Free energy of the spin-½ transverse-field Ising ferromagnet on the CdSO₄ net at T = 3

The infinite CdSO₄ net has sites A and B in each cell (x,y,z). The bonds are A–A(0,1,0), A–B, A–B(0,0,−1), B–B(1,0,0) and their translates, where a bare letter means cell 0. Each site has Pauli matrices X, Y, Z, and H is the sum of −XᵢXⱼ over bonds and −2 Zᵢ over sites. Bound f = −T ln tr e^(−H/T) per site.

Bounds are rounded outwards (lower ones down, upper ones up). Gaps and their scale Δ come from the printed numbers, and Δ is rounded up.

Cover the lattice with copies of a tile of N sites. The product of their Gibbs states gives Nf ≤ −T ln tr e^(−H_tile/T) + ⟨cut bonds⟩ (Gibbs–Bogoliubov). For a lower bound, put bonds related by H's symmetries in one class, and divide each coupling in the tile by the share of its class that the tiles keep. H is then the mean of that tiling's symmetric images, and as f is concave in H, Nf is at least the scaled tile's free energy.

The tile 1 = A, 2 = B has these levels.
even number of ↓: on ↑↑, ↓↓, [−4, −1; −1, 4] gives −√17, √17
odd number of ↓: on ↑↓, ↓↑, [0, −1; −1, 0] gives −1, 1
The trace is e^(1.37437) + e^(1/3) + e^(−1/3) + e^(−1.3744) ≈ 6.3177, and the cut bonds average zero, so f ≤ −2.7650. It lacks a class of bond, and so gives no lower bound.

The tile 1 = A(0,−1,0), 2 = B(0,−1,0), 3 = A, 4 = B, repeated by (1,0,0), (0,2,0) and (0,0,1), has these levels.
even number of ↓: the characteristic polynomial has the factor E⁶ − 75E⁴ + 339E² − 9, and the levels are −8.377, −2.191, −1, −0.163, 0.163, 1, 2.191, 8.377
odd number of ↓: −5.866, −4.702, −3.511, −2.674, 2.674, 3.511, 4.702, 5.866
With them unrounded, the trace is e^(2.79) + e^(1.96) + e^(1.57) + e^(1.17) + e^(0.89) + … ≈ 41.645, so f ≤ −2.7968. Scaling 1–2, 3–4 by 2 and 1–3 by 4 makes the trace e^(3.62) + e^(3.33) + e^(1.99) + e^(1.70) + e^(1.63) + … ≈ 91.84, so f ≥ −3.3901.

These are the bounds from the most compact tiles found, with times that leave out that search.
N | bonds kept | f ≥ | f ≤ | time
2 | 1 of 4 | – | −2.7650 | <0.01 s
4 | 3 of 8 | −3.3901 | −2.7968 | <0.01 s
6 | 5 of 12 | −3.3063 | −2.8075 | <0.01 s
8 | 8 of 16 | −3.1992 | −2.8287 | 0.02 s

Now order the sites by z, then y, then x, then letter. Give each a shield, a few earlier sites, and let h be its bonds to earlier sites plus its field. By strong subadditivity, f is at least the mean over sites of ⟨h⟩ − T[S(site and shield) − S(shield)]. Each term alone is at least −T ln λmax(R), where R is e^(−h/T) traced over the site.
A has the earlier neighbours A(0,−1,0), B(0,0,−1), and R has eigenvalues 2.461 (×2), 2.957 (×2). Its shield then grows by B(−1,0,0), B(0,1,−1).
B has the earlier neighbours A, B(−1,0,0), and R has eigenvalues 2.461 (×2), 2.957 (×2). Its shield then grows by B(0,−1,0), A(1,−1,0).
So −(3/2) ln(2.957 × 2.957) gives f ≥ −3.26. The Markov entropy decomposition instead minimizes that mean over density matrices that agree wherever their images under H's symmetries overlap, with shields grown to k sites. Its gap to the best tiling's f ≤ −2.8287 is given relative to Δ = 0.947, the most that the best lower bound lets f lie below −T ln 2.
k | unknown averages | f ≥ | gap/Δ | time
2 | 17 | −3.1569 | 35% | 0.07 s
3 | 113 | −3.0507 | 23% | 0.2 s
4 | 482 | −3.0256 | 21% | 2 s

These are some uncertified averages in the density matrices that attain those bounds, with a dash where none of them holds the sites.
average | k = 2 | k = 3 | k = 4
⟨XX⟩ on A, A(0,1,0) | 0.459 | 0.402 | 0.375
⟨XX⟩ on A, B | 0.459 | 0.401 | 0.374
⟨Z⟩ on A | 0.454 | 0.487 | 0.487
⟨XX⟩ on A, B(−1,0,0) | 0.811 | 0.433 | 0.352
⟨XX⟩ on A(0,−1,0), B(−1,0,0) | – | 0.658 | 0.337
⟨XX⟩ on B(0,0,−1), B(−1,0,0) | – | 0.655 | 0.775
⟨XX⟩ on B, B(0,−1,0) | – | 0.213 | 0.332
⟨XX⟩ on B(−1,0,0), B(0,−1,0) | – | 0.274 | 0.713

With translations as the only lattice symmetry, k = 3 gives −3.1083. For comparison, the high-temperature series −T ln 2 − 3T⁻¹ + (25/6)T⁻³ is no bound. It is set beside the bounds on f here.
T | k = 3 ≥ | tiles ≤ | series
12 | −8.573 | −8.524 | −8.565
6 | −4.671 | −4.563 | −4.640
3 | −3.051 | −2.828 | −2.925
3/2 | −2.594 | −2.250 | −1.805
3/4 | −2.535 | −2.137 | 5.357